Six spin-polarized electrons on Haldane's sphere at 2l = 11 with V₁ and V₃ repulsion

N = 6 spin-polarized electrons share the 12 orbitals of one Landau level on a sphere, a finite shell with l = 11/2. That is the value 2l = (5/2) N − 4 of Jain's ν = 2/5 state. With n_m the number of pairs of angular momentum 2l − m (m odd), and Haldane's pseudopotentials V_m as coefficients,
H = n₁ + 0.75 n₃.
Bound the ground-state energy E.

Bounds are rounded outwards (lower ones down, upper ones up), and the certificate's constant down. Gaps come from the printed numbers.

The 6 numbers n_m ≥ 0 sum to 15. Spread evenly over the pair states they give 7.670, the mean energy of all 924 states. The occupations 100001111100 of the L_z orbitals give E ≤ 6.511. An unrestricted determinant (80 ms) gives E ≤ 6.384. The best vector in 58 occupation states (10 ms) gives E ≤ 5.448. Gaps to the best upper bound are given as shares of the 2.222 gained below that mean.

Minimizing ⟨H⟩ over mean n_m, under conditions that every state obeys, bounds E from below. The rank-k density multipole has the square G_k = 6 + 2 Σ R_k(m) n_m ≥ 0, where the 6j symbol in R_k(m) = 12(−1)^m{11/2 11/2 11−m; 11/2 11/2 k} makes it a polynomial in x = (11 − m)(12 − m)/71.5 − 1: R₁ = x, R₂ = (429 x² + 6 x − 143)/280.
With G₁ alone, the minimum 3.352 has n₁ = 57/17 and n₅ = 198/17, where R₁ ≈ 0.538, −0.413 and G₁ = 0. Dually, with rounded multipliers, every V_m ≥ 0.4338 + 1.0515 R₁, and Σ R_k n_m ≥ −3, so E ≥ 15·0.4338 − 3·1.0515 ≥ 3.352.
With G₁ and G₂ alone, the minimum 3.441 has n₁ = 117/34, n₅ ≈ 11.42 and n₁₁ = 1/7, where R₂ ≈ −0.055, −0.259, 1.000 and G₁ = G₂ = 0. Dually, again with rounded multipliers, every V_m ≥ 0.5097 + 0.9559 R₁ + 0.4461 R₂, so E ≥ 15·0.5097 − 3·1.4020 ≥ 3.439.
With G₁, …, G₅ alone, the minimum 4.351 has n₁ ≈ 3.62, n₃ ≈ 0.972, n₅ ≈ 8.25 and n₇ ≈ 2.16, where R₅ ≈ −0.333, 0.168, −0.340, 0.390 and G₁ = G₄ = G₅ = 0.
With G₁, …, G₁₀ alone, the minimum 4.516 has n₁ ≈ 3.93, n₃ ≈ 0.787, n₅ ≈ 7.75, n₇ ≈ 2.05 and n₉ ≈ 0.484, where R₉ ≈ −0.003, −0.083, −0.388, −0.055, 0.403 and G₁ = G₄ = G₅ = G₉ = 0.
Each row gives the bound, and the multipole that its minimum violates most, both from unrounded n_m.
conditions | E ≥ | gap | worst multipole | time
G_k, k ≤ 1 | 3.352 | 94% | G₅ = −4.1 | <1 ms
G_k, k ≤ 2 | 3.441 | 90% | G₅ = −4.3 | <1 ms
G_k, k ≤ 3 | 3.441 | 90% | G₅ = −4.3 | <1 ms
G_k, k ≤ 4 | 3.441 | 90% | G₅ = −4.3 | <1 ms
G_k, k ≤ 5 | 4.351 | 49% | G₉ = −0.82 | <1 ms
G_k, k ≤ 6 | 4.351 | 49% | G₉ = −0.82 | <1 ms
G_k, k ≤ 8 | 4.351 | 49% | G₉ = −0.82 | <1 ms
G_k, k ≤ 10 | 4.516 | 42% | all ≥ 0 | <1 ms

A rounded certificate for the full linear program subtracts
0.476 G₁ + 0.081 G₄ + 0.147 G₅ + 0.202 G₉
from H, leaving the constant −5.43600 and pair energies ≥ 0.66325. So E ≥ 15·0.66325 − 5.43600 ≥ 4.512. The best trial state's excess of 0.936 over that sits, by unrounded values, in G₉ (62%), G₅ (20%) and G₄ (18%). The unrounded certificate, which isn't printed, proves the stronger 4.516.

For cubic O, O†O + OO† has no three-body part, so it constrains the n_m too. Its positivity for O = a†a†a† (T1: 12 blocks up to 2×2, 20 ms) gives 5.272 (gap 7.9%). Adding O = a†a†a (T2: 16 blocks up to 6×6, 50 ms) gives 5.306 (gap 6.4%). In all, 5.306 ≤ E ≤ 5.448, with the lower bound from the run with T2, whose own certificate isn't printed.

The mean n_m at each optimum, and the structure factor from all the unrounded n_m (uncertified):
m | x | spread evenly | linear program | + T1, T2 | best trial
1 | 0.54 | 4.77 | 3.93 | 3.83 | 4.19
3 | 0.01 | 3.86 | 0.79 | 1.96 | 1.68
5 | −0.41 | 2.95 | 7.75 | 6.00 | 5.55
7 | −0.72 | 2.05 | 2.05 | 1.71 | 1.56
9 | −0.92 | 1.14 | 0.48 | 1.50 | 2.02
11 | −1.00 | 0.23 | 0 | 0.005 | 0
G_k/6 for k = 1, …, 11, linear program: 0, 0.43, 1.64, 0, 0, 1.25, 1.34, 0.39, 0, 0.23, 0.71.
+ T1, T2: 0.00, 0.61, 1.16, 0.36, 0.23, 0.93, 1.22, 0.25, 0.33, 0.36, 0.54.
Best trial: 0.00, 0.81, 0.95, 0.35, 0.21, 0.85, 1.31, 0.20, 0.48, 0.40, 0.45.

With the same H and other fluxes:
2l | E ≥ | E ≤
9 | 7.199 | 7.215
10 | 6.234 | 6.619
11 | 5.306 | 5.448
12 | 4.547 | 4.959
The cusp E(10) + E(12) − 2E(11) lies between −0.115 and 0.966, which leaves its sign open.